Which solvable potential comes closest to a sum of two powers?

In the continuum in three dimensions, H = −∇² + V(r) (ħ = 1, mass ½), with V(r) = r^(3/2) + 4r. With n radial nodes, bound the levels (n = 0, ℓ = 1), (n = 1, ℓ = 0), (n = 1, ℓ = 1) and (n = 2, ℓ = 0) by pointwise comparison with solvable potentials. Errors, in brackets, are relative to the kinetic energy.

Bounds are rounded outwards (lower ones down, upper ones up). Errors and the gap come from the printed numbers.

Let U be V plus the centrifugal term. If U − W ≥ c everywhere, min–max puts each level above c plus W's level, and U − W ≤ c puts it below. Each c is proved in interval arithmetic, for rounded parameters. Only some of the forms tried are listed. On each side the last is the best, leaving aside any that barely improves on a simpler one. Errors are measured from the middle of the node count's interval.

For n = 0, ℓ = 1, U = r^(3/2) + 4r + 2/r², and a validated node count gives 10.0592 < E < 10.0593, with a kinetic energy near 3.60.
- The Coulomb form, W = s(s − 1)/r² − b/r, has the level −b²/(2n + 2s)². With s = 2 and b = 7.07: W = 2/r² − 7.07/r and U − W ≥ 11.977, tightest at r ≈ 1.1. Adding −(7.07/4)² ≈ −3.124 gives E ≥ 8.85 (34%).
- The Pöschl–Teller form, W = α²s(s − 1)/sinh²(αr) − α²b(b + 1) sech²(αr), has the level −α²(b − s − 2n)² if b > s + 2n. With α = 0.4, s = 1.9 and b = 10.3: W = 0.2736/sinh²(0.4r) − 18.6224 sech²(0.4r) and U − W ≥ 21.296, tightest at r ≈ 0.78 and 1.6. Adding −(0.4·8.4)² ≈ −11.2896 gives E ≥ 10.006 (1.5%).
- From below, the search found no gain from moving s away from 2 in the Coulomb form.
- The oscillator form, W = s(s − 1)/r² + b²r², has the level b(4n + 2s + 1). With s = 2 and b = 1.49: W = 2/r² + 2.2201r² and U − W ≤ 2.931, tightest at r ≈ 1.3. Adding 1.49·5 ≈ 7.450 gives E ≤ 10.39 (9.2%).
- The trigonometric Rosen–Morse form, W = s(s − 1)α²/sin²(αr) − bα cot(αr), has the level −b²/(2n + 2s)² + α²(n + s)² inside a wall at π/α. With α = 0.88, s = 2.59 and b = 7.29: W = 3.18905664/sin²(0.88r) − 6.4152 cot(0.88r) and U − W ≤ 6.988, tightest at r ≈ 0.76 and 1.6. Adding 2.2792² − (7.29/5.18)² ≈ 3.214 gives E ≤ 10.21 (4.2%).
- From above, the search found no gain from moving s away from 2 in the oscillator form.
The gap is 5.7%. This is how far the two best curves lie from U:
r | 0.49 | 0.81 | 1.2 | 1.7 | 2.2
probability inside r | 2% | 15% | 48% | 85% | 98%
Pöschl–Teller, below | 0.230 | 0.001 | 0.021 | 0.011 | 0.235
trigonometric Rosen–Morse, above | 0.667 | 0.006 | 0.065 | 0.006 | 0.620

For n = 1, ℓ = 0, U = r^(3/2) + 4r, and a validated node count gives 12.484 < E < 12.485, with a kinetic energy near 4.49.
- Pöschl–Teller, with α = 0.43, s = 0.95 and b = 9.68: W = −0.00878275/sinh²(0.43r) − 19.11540576 sech²(0.43r) and U − W ≥ 20.675, tightest at r ≈ 0.33 and 1.9. Adding −(0.43·6.73)² ≈ −8.375 gives E ≥ 12.30 (4.1%).
- Trigonometric Rosen–Morse, with α = 0.94, s = 1.63 and b = 5.48: W = 0.90736884/sin²(0.94r) − 5.1512 cot(0.94r) and U − W ≤ 8.187, tightest at r ≈ 0.42 and 2.0. Adding 2.4722² − (5.48/5.26)² ≈ 5.026 gives E ≤ 13.22 (16%).
- Oscillator, with s = 1 and b = 1.36: W = 1.8496r² and U − W ≤ 3.689, tightest at r ≈ 1.6. Adding 1.36·7 ≈ 9.520 gives E ≤ 13.21 (16%).

For n = 1, ℓ = 1, U = r^(3/2) + 4r + 2/r², and a validated node count gives 15.102 < E < 15.103, with a kinetic energy near 5.46.
- Coulomb, with s = 2 and b = 12.3: W = 2/r² − 12.3/r and U − W ≥ 16.028, tightest at r ≈ 1.5. Adding −(12.3/6)² ≈ −4.203 gives E ≥ 11.82 (60%).
- Pöschl–Teller, with α = 0.31, s = 1.89 and b = 16.1: W = 0.16164981/sinh²(0.31r) − 26.457291 sech²(0.31r) and U − W ≥ 29.325, tightest at r ≈ 0.69 and 2.4. Adding −(0.31·12.21)² ≈ −14.327 gives E ≥ 14.99 (2.1%).
- Oscillator, with s = 2 and b = 1.27: W = 2/r² + 1.6129r² and U − W ≤ 4.398, tightest at r ≈ 1.9. Adding 1.27·9 ≈ 11.430 gives E ≤ 15.83 (13%).
- Trigonometric Rosen–Morse, with α = 0.73, s = 2.8 and b = 10.2: W = 2.685816/sin²(0.73r) − 7.446 cot(0.73r) and U − W ≤ 9.54, tightest at r ≈ 0.71 and 2.3. Adding 2.774² − (10.2/7.6)² ≈ 5.894 gives E ≤ 15.44 (6.2%).

For n = 2, ℓ = 0, U = r^(3/2) + 4r, and a validated node count gives 17.292 < E < 17.293, with a kinetic energy near 6.27.
- Pöschl–Teller, with α = 0.33, s = 0.95 and b = 15.2: W = −0.00517275/sinh²(0.33r) − 26.815536 sech²(0.33r) and U − W ≥ 28.441, tightest at r ≈ 0.32 and 2.6. Adding −(0.33·10.25)² ≈ −11.4413 gives E ≥ 16.99 (4.8%).
- Trigonometric Rosen–Morse, with α = 0.76, s = 1.87 and b = 8.02: W = 0.93969744/sin²(0.76r) − 6.0952 cot(0.76r) and U − W ≤ 10.872, tightest at r ≈ 0.44 and 2.6. Adding 2.9412² − (8.02/7.74)² ≈ 7.577 gives E ≤ 18.45 (18%).
- Oscillator, with s = 1 and b = 1.2: W = 1.44r² and U − W ≤ 5.097, tightest at r ≈ 2.2. Adding 1.2·11 ≈ 13.200 gives E ≤ 18.30 (16%).

By these comparisons, the step from (n = 0, ℓ = 1) up to (n = 1, ℓ = 0) is between 2.0 and 3.3, which proves their order.